Concavity in a coupling for Rydberg atoms with blockade on a wheel with six spokes

The bonds ⟨ij⟩ are 1–2, 1–6, 1–7, 2–3, 2–7, 3–4, 3–7, 4–5, 4–7, 5–6, 5–7, 6–7. Each atom is 0 or 1 (excited, at energy δ), and bonded atoms are never both excited. Each allowed flip has amplitude −g. Bound the lowest eigenvalue E(δ) over the whole range given, and at its midpoint the ground-state mean O of dH/dδ, which is the number of excited sites.
  (a) g = 1; −7 ≤ δ ≤ −5
  (b) g = 3; −5 ≤ δ ≤ −3
  (c) g = 1; −4 ≤ δ ≤ −2
  (d) g = 1; −9 ≤ δ ≤ −3

Bounds are rounded outwards (lower ones down, upper ones up). Percentages come from the rounded numbers as printed.

(a) No off-diagonal element is positive, so by Perron–Frobenius some ground state is nonnegative and has every symmetry. Up to the site permutations (1 2 3 4 5 6) and (1 3)(4 6), the amplitudes (with their weights) are ψ₁ on 0000000 (1), ψ₂ on 1000000 (6), ψ₃ on 0000001 (1), ψ₄ on 1010000 (6), ψ₅ on 1001000 (3), ψ₆ on 1010100 (2). The weight w counts the configurations that share an amplitude. H is symmetric for the squared norm Σ wψ², and ⟨H⟩ = Σ wψ(Hψ)/Σ wψ². On the amplitudes, H acts as
  (Hψ)₁ = −6ψ₂ − ψ₃
  (Hψ)₂ = −ψ₁ + δψ₂ − 2ψ₄ − ψ₅
  (Hψ)₃ = −ψ₁ + δψ₃
  (Hψ)₄ = −2ψ₂ + 2δψ₄ − ψ₆
  (Hψ)₅ = −2ψ₂ + 2δψ₅
  (Hψ)₆ = −3ψ₄ + 3δψ₆

For any positive ψ, the lowest level is a weighted average of the entry-by-entry ratios Hψ/ψ, as the overlap of ψ with that nonnegative ground state shows. So the least ratio is a lower bound (Barta). Barta's bound at the two ends:
  at δ = −7, ψ = (1, 1, 1, 5, 1, 35) gives Hψ = (−7, −19, −8, −107, −16, −750) and E ≥ −150/7 ≥ −21.43
  at δ = −5, ψ = (1, 2, 1, 9, 1, 46) gives Hψ = (−13, −30, −6, −140, −14, −717) and E ≥ −717/46 ≥ −15.59
A minimum of linear functions is concave, so in between E lies above the chord through these bounds: E ≥ −0.99 + 2.92δ.

The trial state (0, 0, 0, 2, 0, 13) gives
  E ≤ [−156 − 156 + (48 + 1014)δ]/(24 + 338) = (−312 + 1062δ)/362,
so −18.510 ≤ E(−6) ≤ −18.46. The midpoint's ground state is a trial state at both ends, so E(midpoint ± s) ≤ E(midpoint) ± sO. Thus (−15.59 + 18.46) ≤ O ≤ (−18.46 + 21.43), or 2.870 ≤ O ≤ 2.970. Numerically (uncertified) E(−6) ≈ −18.488 and O ≈ 2.922, so the range is 3.4% of |O|.

(b) Now
  (Hψ)₁ = −18ψ₂ − 3ψ₃
  (Hψ)₂ = −3ψ₁ + δψ₂ − 6ψ₄ − 3ψ₅
  (Hψ)₃ = −3ψ₁ + δψ₃
  (Hψ)₄ = −6ψ₂ + 2δψ₄ − 3ψ₆
  (Hψ)₅ = −6ψ₂ + 2δψ₅
  (Hψ)₆ = −9ψ₄ + 3δψ₆

Barta's bound at the two ends:
  at δ = −5, ψ = (15, 15, 4, 24, 10, 47) gives Hψ = (−282, −294, −65, −471, −190, −921) and E ≥ −157/8 ≥ −19.63
  at δ = −3, ψ = (44, 36, 11, 41, 23, 57) gives Hψ = (−681, −555, −165, −633, −354, −882) and E ≥ −681/44 ≥ −15.48
The chord gives E ≥ −9.255 + 2.075δ.

The trial state (5, 5, 1, 7, 3, 12) gives
  E ≤ [−465 − 1980 − 15 − 2772 − 270 − 1512 + (150 + 1 + 588 + 54 + 864)δ]/(25 + 150 + 1 + 294 + 27 + 288) = (−7014 + 1657δ)/785,
so −17.555 ≤ E(−4) ≤ −17.37. The ends then give (−15.48 + 17.37) ≤ O ≤ (−17.37 + 19.63), or 1.890 ≤ O ≤ 2.260. Numerically E(−4) ≈ −17.385 and O ≈ 2.071, so the range is 18% of |O|.

(c) Now
  (Hψ)₁ = −6ψ₂ − ψ₃
  (Hψ)₂ = −ψ₁ + δψ₂ − 2ψ₄ − ψ₅
  (Hψ)₃ = −ψ₁ + δψ₃
  (Hψ)₄ = −2ψ₂ + 2δψ₄ − ψ₆
  (Hψ)₅ = −2ψ₂ + 2δψ₅
  (Hψ)₆ = −3ψ₄ + 3δψ₆

Barta's bound at the two ends:
  at δ = −4, ψ = (2, 2, 1, 7, 1, 29) gives Hψ = (−13, −25, −6, −89, −12, −369) and E ≥ −369/29 ≥ −12.73
  at δ = −2, ψ = (7, 8, 2, 15, 5, 34) gives Hψ = (−50, −58, −11, −110, −36, −249) and E ≥ −22/3 ≥ −7.34
The chord gives E ≥ −1.95 + 2.695δ.

The trial state (1, 2, 0, 5, 1, 15) gives
  E ≤ [−12 − 144 − 570 − 12 − 450 + (24 + 300 + 6 + 1350)δ]/(1 + 24 + 150 + 3 + 450) = (−1188 + 1680δ)/628,
so −10.035 ≤ E(−3) ≤ −9.91. The ends then give (−7.34 + 9.91) ≤ O ≤ (−9.91 + 12.73), or 2.570 ≤ O ≤ 2.820. Numerically E(−3) ≈ −9.927 and O ≈ 2.725, so the range is 9.2% of |O|.

(d) Now
  (Hψ)₁ = −6ψ₂ − ψ₃
  (Hψ)₂ = −ψ₁ + δψ₂ − 2ψ₄ − ψ₅
  (Hψ)₃ = −ψ₁ + δψ₃
  (Hψ)₄ = −2ψ₂ + 2δψ₄ − ψ₆
  (Hψ)₅ = −2ψ₂ + 2δψ₅
  (Hψ)₆ = −3ψ₄ + 3δψ₆

Barta's bound at the two ends:
  at δ = −9, ψ = (1, 1, 1, 6, 1, 54) gives Hψ = (−7, −23, −10, −164, −20, −1476) and E ≥ −82/3 ≥ −27.34
  at δ = −3, ψ = (4, 6, 1, 16, 4, 51) gives Hψ = (−37, −58, −7, −159, −36, −507) and E ≥ −169/17 ≥ −9.95
The chord gives E ≥ −1.258 + 2.898δ, with its left end kept and its slope rounded down.

The trial state (0, 0, 0, 2, 0, 13) gives
  E ≤ [−156 − 156 + (48 + 1014)δ]/(24 + 338) = (−312 + 1062δ)/362,
so −18.646 ≤ E(−6) ≤ −18.46. The ends then give (−9.95 + 18.46)/3 ≤ O ≤ (−18.46 + 27.34)/3, or 2.836 ≤ O ≤ 2.960. Numerically E(−6) ≈ −18.488 and O ≈ 2.922, so the range is 4.2% of |O|.